Lower bounds from smaller clusters, for a biexciton with hole masses 10 and 1.5 and electron mass 1

Four point charges move in continuous three-dimensional space, with H = Σ pᵢ²/2mᵢ + Σᵢ<ⱼ qᵢqⱼ/rᵢⱼ and ħ = 1. Particles 1 to 4 have charges +1, +1, −1, −1 and masses 10, 1.5, 1, 1. E is the bottom of the spectrum, at zero total momentum, with identical particles symmetric in space. Labels such as 13 name groups of particles. Bound E by splitting H.

Bounds are rounded outwards (lower ones down, upper ones up), with the hydrogen molecules' inverse masses rounded down. Gaps, and percentages of them, come from the printed numbers.

If H is split into pieces, E is at least the sum of their ground energies. An attraction −g/r with kinetic energy νk²/2, where the momentum k is conjugate to the separation, has the ground energy −g²/(2ν). An isolated pair has ν = 1/mᵢ + 1/mⱼ:
attracting pairs | g | ν | energy alone
13, 14 | 1 | 1.1 | −5/11
23, 24 | 1 | 5/3 | −0.3

Drop the repulsions (12, 34) and divide each particle's kinetic energy equally among its attractions. Rounded down, the pairs get ν₁₃ = ν₁₄ = 0.55; ν₂₃ = ν₂₄ = 5/6, so E ≥ −½[2 × 1/0.55 + 2 × 1/(5/6)] ≥ −3.0182. Better, particle 1 gives 0.5 to 13 and 0.5 to 14; 2 gives 0.5 to 23 and 0.5 to 24; 3 gives 0.64 to 13 and 0.36 to 23; 4 gives 0.64 to 14 and 0.36 to 24. Then ν₁₃ = ν₁₄ = 0.69; ν₂₃ = ν₂₄ = 0.6933, and E ≥ −½[2 × 1/0.69 + 2 × 1/0.6933] ≥ −2.8917.

At zero total momentum p₁ can be eliminated, and any combination Σcₙpₙ with cⱼ − cᵢ = 1 (and c₁ = 0) is conjugate to the separation of i and j. A semidefinite program picks
k₁₃ = 0.305p₂ + p₃ + 0.126p₄, ν₁₃ = 0.849
k₁₄ = 0.305p₂ + 0.126p₃ + p₄, ν₁₄ = 0.849
k₂₃ = −0.54p₂ + 0.46p₃ − 0.119p₄, ν₂₃ = 1.043
k₂₄ = −0.54p₂ − 0.119p₃ + 0.46p₄, ν₂₄ = 1.043
To three decimals, Σνk² is 0.766p₂² + 1.098p₃² + 1.098p₄² + 0.199p₂·p₃ + 0.199p₂·p₄ + 0.2p₃·p₄, and twice the kinetic energy is 0.767p₂² + 1.1p₃² + 1.1p₄² + 0.2p₂·p₃ + 0.2p₂·p₄ + 0.2p₃·p₄. Unrounded, the latter minus the former is positive semidefinite. So E ≥ −½[2 × 1/0.849 + 2 × 1/1.043] ≥ −2.1367.

A triple can also keep part of a repulsion. Each takes a positive part of the kinetic form, which fixes its three ν (rounded here, with their shares of the isolated values; the rest of each is spent in triples that lack that pair). Its energy is at least inf (hφ)/φ for its Hamiltonian h and any φ > 0 (Barta). Here log φ is a polynomial of 255 terms in compactified distances, and Bernstein expansions verify the infimum. With optimized shares:
134: potential −0.58/r₁₃ − 0.58/r₁₄ + 0.62/r₃₄, with ν₁₃ = 0.5333 (48%), ν₁₄ = 0.5333 (48%), ν₃₄ = 0.5388 (27%). Its pair 13 alone would have −0.3154, and the triple is above −0.32090.
234: potential −0.36/r₂₃ − 0.36/r₂₄ + 0.38/r₃₄, with ν₂₃ = 0.5211 (31%), ν₂₄ = 0.5211 (31%), ν₃₄ = 0.0356 (1.8%). Its pair 23 alone would have −0.1244, and the triple is above −0.13580.
123 (and likewise 124): potential −0.42/r₁₃ − 0.64/r₂₃ + 0.5/r₁₂, with ν₁₃ = 0.5332 (48%), ν₂₃ = 0.9406 (56%), ν₁₂ = 0.0916 (12%). Its pair 23 alone would have −0.2177, and the triple is above −0.22729.
So E ≥ −0.32090 − 0.13580 − 2 × 0.22729 ≥ −0.9113.

Alternatively, keep all six forces. At each distance R of its nuclei, a hydrogen molecule's electrons lie above the clamped curve W(R), which includes 1/R and is bounded below separately. Let −ε(s) be the resulting lower bound on the nuclear motion sk²/2 + W, so that ε(0) = 1.1746. Let 3 and 4 play the molecule's electrons, with an inverse mass of at least a = 1, and keep only the relative motion of 1 and 2, whose inverse masses, rounded down, add up to ν = 0.7666. Scaling gives s = ν/a ≥ 0.76, and E ≥ −ε/a = −1.0118/1 ≥ −1.0118. Better, give a share θ of the whole potential to this molecule, with a = 0.998, and the rest to a second, of opposite charges, in which 1 and 2 play the electrons, with inverse mass b = 0.1. What is left lets the nuclei vibrate with s = (0.7666 − 2b)/a ≥ 0.56 and (2 − 2a)/b ≥ 0.04. So E ≥ −1.0148θ²/a − 1.1181(1 − θ)²/b, whose maximum, near θ = 0.917, is at least −0.9321. The value ε = 1.0118 isn't set by the well, but is all that is proved about W beyond R = 170.

From above, 200 correlated Gaussians give E ≤ −0.7906, in ball arithmetic. Relative to that energy:
pieces | E ≥ | gap | seconds
pairs, equal shares | −3.0182 | 282% | –
pairs, tuned shares | −2.8917 | 266% | –
pairs, mixed momenta | −2.1367 | 170% | 0.03
triples | −0.9113 | 15% | 64
one hydrogen molecule | −1.0118 | 28% | –
two hydrogen molecules | −0.9321 | 18% | –
Thus −0.9113 ≤ E ≤ −0.7906, from the row for triples. Triples close 91% of the gap that pairs leave.

The rest is uncertified. The triples' own trial energies add up to −0.9053, so up to about 5.0% of their gap comes from bounding them, and the rest from the splitting. With the repulsions dropped, the best triples would give about −2.06. In the Gaussian state the repulsion is 0.363 (12) and 0.357 (34), or 53% of the pairs' gap of 1.3461. Each triple's mean in that state exceeds its bound. The last column is the loss, relative to |E|, of the best splitting without that triple and its copies.
triple | mean | excess, over all copies | loss without it
134 | −0.28358 | 0.03732 | 22%
234 | −0.10140 | 0.03440 | 15%
123 (×2) | −0.20282 | 0.04894 | 69%

The relaxations' optimal ⟨1/r⟩, beside the Gaussian state's:
pairs | coupling | pairs' optimum | triples' optimum | Gaussians
12 | +1 | dropped | 0.34 | 0.363
13, 14 | −1 | 1.18 | 0.69 | 0.670
23, 24 | −1 | 0.959 | 0.52 | 0.481
34 | +1 | dropped | 0.27 | 0.357